A particle in a decomino with two partitions

A B C ·
D E F G
H I J ·

A to J are unit squares. Walls of zero thickness stand between B and C and between E and F. Bound the lowest eigenvalue λ of the continuum −∇² in the lettered region, with ψ = 0 on its walls. Then bound the probabilities of some well-occupied squares.

Bounds, including those on probabilities, are rounded outwards (lower ones down, upper ones up). Gaps and the probabilities' ranges come from the printed bounds.

Enlarging the region lowers λ, so the enclosing 4×3 box gives λ ≥ π²(1/16 + 1/9) ≥ 1.713. Rounding it into a disc of the same area 10 also lowers it (Faber–Krahn), so λ ≥ 2.4048²π/10 ≥ 1.816. Along a wall-to-wall chord of length ℓ, the kinetic energy is at least π²/ℓ² per unit probability. Summed over the axis-parallel chords through a point, 1/ℓ² is 1/9 + 1/9 = 2/9 in H, I and J; 1/9 + 1/4 = 13/36 in A, B, D, E and F; 1/9 + 1 = 10/9 in C; 1/4 + 1 = 5/4 in G. So λ ≥ 2π²/9 ≥ 2.193.

The inscribed 2×3 rectangle ABDEHI gives λ ≤ 13π²/36 ≤ 3.565. A better trial state mixes the normalized ground states of two rectangles, each extended by zero: u₁ on ABDEHI (2×3, level 3.565) and u₂ on HIJ (3×1, level 10.97). Where they overlap, (∫uᵢuⱼ, ∫∇uᵢ·∇uⱼ) is (0.290, 0.637) for u₁u₂. These are rounded to the safe side, and ψ = 50u₁ + 3u₂ has ∫ψ² ≥ 2596 and ∫|∇ψ|² ≤ 9202.33, so λ ≤ 3.545.

Hersch's method gives each shared edge its own number p, and adds p∫ψ² over that edge to the energy on one side and −p∫ψ² on the other, which changes nothing in total. Each square then separates into intervals with these Robin coefficients at their ends (∞ at walls), and λ is at least the lowest square's level. The table gives each interval's two coefficients and its ground state, with rounded constants and coordinates measured within the square, and adds up the exact levels, each rounded down.

square | x ends: ground state | y ends: ground state | level ≥
A | (∞, 0.01): sin(1.58x) | (−0.69, ∞): sin(0.935(1−y)) | 2.487 + 0.874 = 3.361
B | (−0.01, ∞): sin(1.56(1−x)) | (−0.67, ∞): sin(0.963(1−y)) | 2.447 + 0.927 = 3.374
C | (∞, ∞): sin(πx) | (−2.58, ∞): sinh(2.55(1−y)) | 9.869 − 6.496 = 3.373
D | (∞, −0.11): sin(1.50x) | (0.56, 0.69): cos(1.06y − 0.49) | 2.242 + 1.127 = 3.369
E | (0.11, ∞): sin(1.64(1−x)) | (0.12, 0.67): cos(0.826y − 0.14) | 2.682 + 0.682 = 3.364
F | (∞, 2.58): sin(2.39x) | (−1.57, 2.58): sinh(1.53(1−y) + 0.68) | 5.729 − 2.351 = 3.378
G | (−2.58, ∞): sinh(2.55(1−x)) | (∞, ∞): sin(πy) | −6.496 + 9.869 = 3.373
H | (∞, −0.15): sin(1.47x) | (∞, −0.56): sin(1.10y) | 2.158 + 1.209 = 3.367
I | (0.15, 1.44): cos(1.07x − 0.14) | (∞, −0.12): sin(1.49y) | 1.146 + 2.221 = 3.367
J | (−1.44, ∞): sinh(1.20(1−x)) | (∞, 1.57): sin(2.19y) | −1.442 + 4.806 = 3.364

Hence λ ≥ 3.361, set by A. Subdividing tightens this. Each row below uses the optimal p on its grid for the lower bound, and Rayleigh–Ritz with piecewise biquadratic functions for the upper one. Graded parts grow as 1:3:5:… from both ends.

parts per side | numbers p | functions | lower | upper | gap/upper | time
1 | 11 | 23 | 3.367 | 3.512 | 4.1% | 8 ms
2 equal | 62 | 125 | 3.411 | 3.481 | 2.0% | 20 ms
4 equal | 284 | 569 | 3.438 | 3.473 | 1.0% | 30 ms
8 equal | 1208 | 2417 | 3.451 | 3.470 | 0.55% | 0.1 s
8 graded | 1208 | 2417 | 3.4593 | 3.4668 | 0.22% | 0.2 s
16 graded | 4976 | 9953 | 3.4637 | 3.4662 | 0.072% | 0.5 s

The certificate's 3.361 closes 92% of the gap between the chords' 2.193 and the upper bound 3.4662.

Add a potential ±v where the ground state has probability P. As a trial state it gives λ(±v) ≤ λ ± vP, so with λ ≤ 3.4662, Hersch's lower bounds on λ(+v) and λ(−v) confine P.

place | v | λ(+v) ≥ | λ(−v) ≥ | proved range of P | best trial state
E | 0.5 | 3.6093 | 3.3073 | 28.6% to 31.8% | 30.2%
D | 0.5 | 3.6015 | 3.3147 | 27.0% to 30.3% | 28.7%
I | 0.5 | 3.5238 | 3.3931 | 11.5% to 14.7% | 12.9%
H | 0.5 | 3.5101 | 3.4099 | 8.7% to 11.3% | 10.0%